Bosons with three-body repulsion on the ruby lattice at fixed chemical potential: moment bootstrap

Each site of the infinite ruby lattice (the 3.4.6.4 tiling) holds any number of bosons, n = b†b. A site has 2 hexagon bonds and 2 triangle bonds.
H = −Σ_hexagon (b_i†b_j + h.c.) − 2 Σ_triangle (b_i†b_j + h.c.) + 3 Σ n_i(n_i − 1) + ½ Σ n_i(n_i − 1)(n_i − 2) − (5/2) Σ n_i.
Bound e, the lowest energy per site over all particle numbers.

Bounds and proved ranges are rounded outwards (lower ends down, upper ends up). Gaps come from the rounded bounds.

For a first lower bound, dropping (b_i − b_j)†(b_i − b_j) ≥ 0 from every bond leaves 3n(n − 1) + ½n(n − 1)(n − 2) − (17/2)n on each site. For n = 0, 1, 2, … this convex function starts 0, −17/2, −11, −9/2, 14, so e ≥ −11.

Trial states give the upper bounds −7.060 from a mean-field product with ⟨n⟩ = 1.50 and |⟨b⟩| = 1.15; −7.235 from a product of clusters of 3 sites.

The bootstrap works with the moments of a large periodic lattice's ground state, which stays a ground state when averaged over the space group, complex conjugation and the global phase. Let 1 be a neighbour of site 0 across a hexagon bond and 2 be a neighbour across a triangle bond, and average over the choices. Then
e = −(5/2)⟨n⟩ + 3⟨b†²b²⟩ + ½⟨b†³b³⟩ − 2⟨b₀†b₁⟩ − 4⟨b₀†b₂⟩.
Minimizing this under constraints that the ground state obeys gives a lower bound. For any operators O, the matrix ⟨O†O′⟩ is positive (positivity), and ⟨[H, O]⟩ = 0 (stationarity). As no O can lower the energy, the matrix G(O, O′) = ½⟨O†[H, O′] + O′†[H, O]⟩ is positive too (stability). For example,
G(b, b) = (5/2)⟨n⟩ − 6⟨b†²b²⟩ − (3/2)⟨b†³b³⟩ + 2⟨b₀†b₁⟩ + 4⟨b₀†b₂⟩
G(b†, b†) = −5/2 + (19/2)⟨n⟩ + (21/2)⟨b†²b²⟩ + (3/2)⟨b†³b³⟩ − 2⟨b₀†b₁⟩ − 4⟨b₀†b₂⟩
G(n, n) = 2⟨b₀†b₁⟩ + 4⟨b₀†b₂⟩
G(b², b²) = −⟨b†²b²⟩ − 15⟨b†³b³⟩ − 3⟨b†⁴b⁴⟩ + 4⟨b₀†²b₀b₁⟩ + 8⟨b₀†²b₀b₂⟩
G(b†b², b†b²) = −(7/2)⟨b†²b²⟩ − (43/2)⟨b†³b³⟩ − (27/2)⟨b†⁴b⁴⟩ − (3/2)⟨b†⁵b⁵⟩ + 4⟨b₀†²b₀b₁⟩ + 8⟨b₀†²b₀b₂⟩ + 2⟨b₀†³b₀²b₁⟩ + 4⟨b₀†³b₀²b₂⟩
G(b†², b†²) = 2 + 94⟨n⟩ + 127⟨b†²b²⟩ + 39⟨b†³b³⟩ + 3⟨b†⁴b⁴⟩ − 8⟨b₀†b₁⟩ − 16⟨b₀†b₂⟩ − 4⟨b₀†²b₀b₁⟩ − 8⟨b₀†²b₀b₂⟩
G(b, b†b²) = −(7/2)⟨b†²b²⟩ − 9⟨b†³b³⟩ − (3/2)⟨b†⁴b⁴⟩ + 2⟨b₀†²b₀b₁⟩ + 4⟨b₀†²b₀b₂⟩

The first rung is positivity for the operators 1, b₀², b₀³, and b, b† and n on site 0 and its 4 neighbours. Later rungs add stationarity and stability, which grow with the moments in use, and these groups of operators with their adjoints (not counting any that the first rung has):
hops (8 operators): b_i†b_j, n_j on bonds at site 0
far (40 operators): b within three steps
two-step (28 operators): b_i†b_k for two-step paths that contain site 0, other than the hops
cubics (42 operators): b_i, n_i b_i, n_i b_j, b_i†b_j² on the hops' bonds
pairs (17 operators): b_i², b_i b_j there
quartics (25 operators): b_i†²b_i², b_i†²b_i b_j, n_i n_j there
integers: ⟨O†(n₀ − m)(n₀ − m − 1)O′⟩ is positive, for m = 0…3 and O of degree 2 or less
Each dual certificate is checked in interval arithmetic. Its residual is controlled by a priori bounds ⟨b†ᵏbᵏ⟩ ≤ 2.5, 3.5, 4.5, 7.2, … for k = 1, 2, …, which follow from G(bᵏ, bᵏ) ≥ 0.

Each row keeps the earlier constraints. Where there was a choice, the first column shows the gap that each candidate would leave, and the best was taken. Gaps to −7.235 are relative to the size of the best trial state's hopping energy, which is 8.00.
gap if added | added | moments | largest matrix | e ≥ | gap | seconds (other candidates excluded)
– | first rung | 13 | 6 | −11.021 | 47% | 0.02
– | stationarity and stability | 30 | 6 | −11.021 | 47% | 0.04
hops 15%, far 47%, two-step 18%, cubics 8.3%, pairs 47%, quartics 44%, integers 47% | cubics | 123 | 26 | −7.899 | 8.3% | 0.04
hops 5.2%, far 7.5%, two-step 4.6%, pairs 8.3%, quartics 6.1%, integers 8.3% | two-step | 229 | 34 | −7.604 | 4.6% | 0.1
hops 4.0%, far 3.9%, pairs 4.3%, quartics 4.3%, integers 4.6% | far | 410 | 46 | −7.550 | 3.9% | 0.2
hops 3.1%, pairs 3.6%, quartics 3.6%, integers 3.9% | hops | 465 | 46 | −7.484 | 3.1% | 0.3
pairs 3.1%, quartics 3.0%, integers 3.1% | quartics | 934 | 67 | −7.474 | 3.0% | 1
pairs 3.0%, integers 3.0% | pairs | 958 | 67 | −7.472 | 3.0% | 1
– | integers | 983 | 67 | −7.471 | 3.0% | 2
The last rung has 60 stationarity equations. Its gap is 4.1% without two-step, 3.9% without cubics, 3.6% without far, 3.4% without hops, 3.1% without quartics, 3.1% without stability and still 3.0% without any one of pairs, integers or stationarity.

Some optimal moments of the first and last rungs follow. They are uncertified, and quantities at an optimum use their unrounded values. Extremizing a moment on the last rung, with the energy held below the best trial state's, proves a range for it. A dash marks a first-rung moment that isn't in e.
moment | first rung | last rung | proved range
⟨n⟩ | 1.92 | 1.53 | 1.33 to 1.67
⟨b†²b²⟩ | 1.76 | 1.40 | 0.98 to 1.71
⟨b₀†b₁⟩ | 1.92 | 1.32 | 1.04 to 1.45
⟨b₀†b₂⟩ | 1.92 | 1.38 | 1.18 to 1.50
⟨n₀n₁⟩ | – | 2.28 | 1.68 to 2.73
⟨b†³b³⟩ | 0.00 | 0.63 | 0.30 to 1.06
The density is strictly between 1 and 2, which excludes a Mott insulator of integer filling. In all, −7.471 ≤ e ≤ −7.235. Fitted to the last rung's moments, the operator A ≈ b₀ + 0.36n₀b₀ − 0.24 Σ_hexagon b_j − 0.48 Σ_triangle b_j + 0.062n₀ Σ_hexagon b_j + 0.065n₀ Σ_triangle b_j + 0.0073 Σ_hexagon n_j b_j − 0.16 Σ_triangle n_j b_j has ⟨A†A⟩ = 0.0017 before rounding, against 1.5 for its first term alone, so its square is a nearly tight constraint.

With stationarity, stability, cubics, two-step and far added, at other chemical potentials:
coefficient of Σ n | e ≥ | trial state's e | ⟨n⟩
1/2 | −3.54 | −3.30 | 0.86 to 1.31
−1 | −5.39 | −5.11 | 1.06 to 1.54
−4 | −10.01 | −9.64 | 1.44 to 1.93
−11/2 | −12.73 | −12.33 | 1.61 to 2.11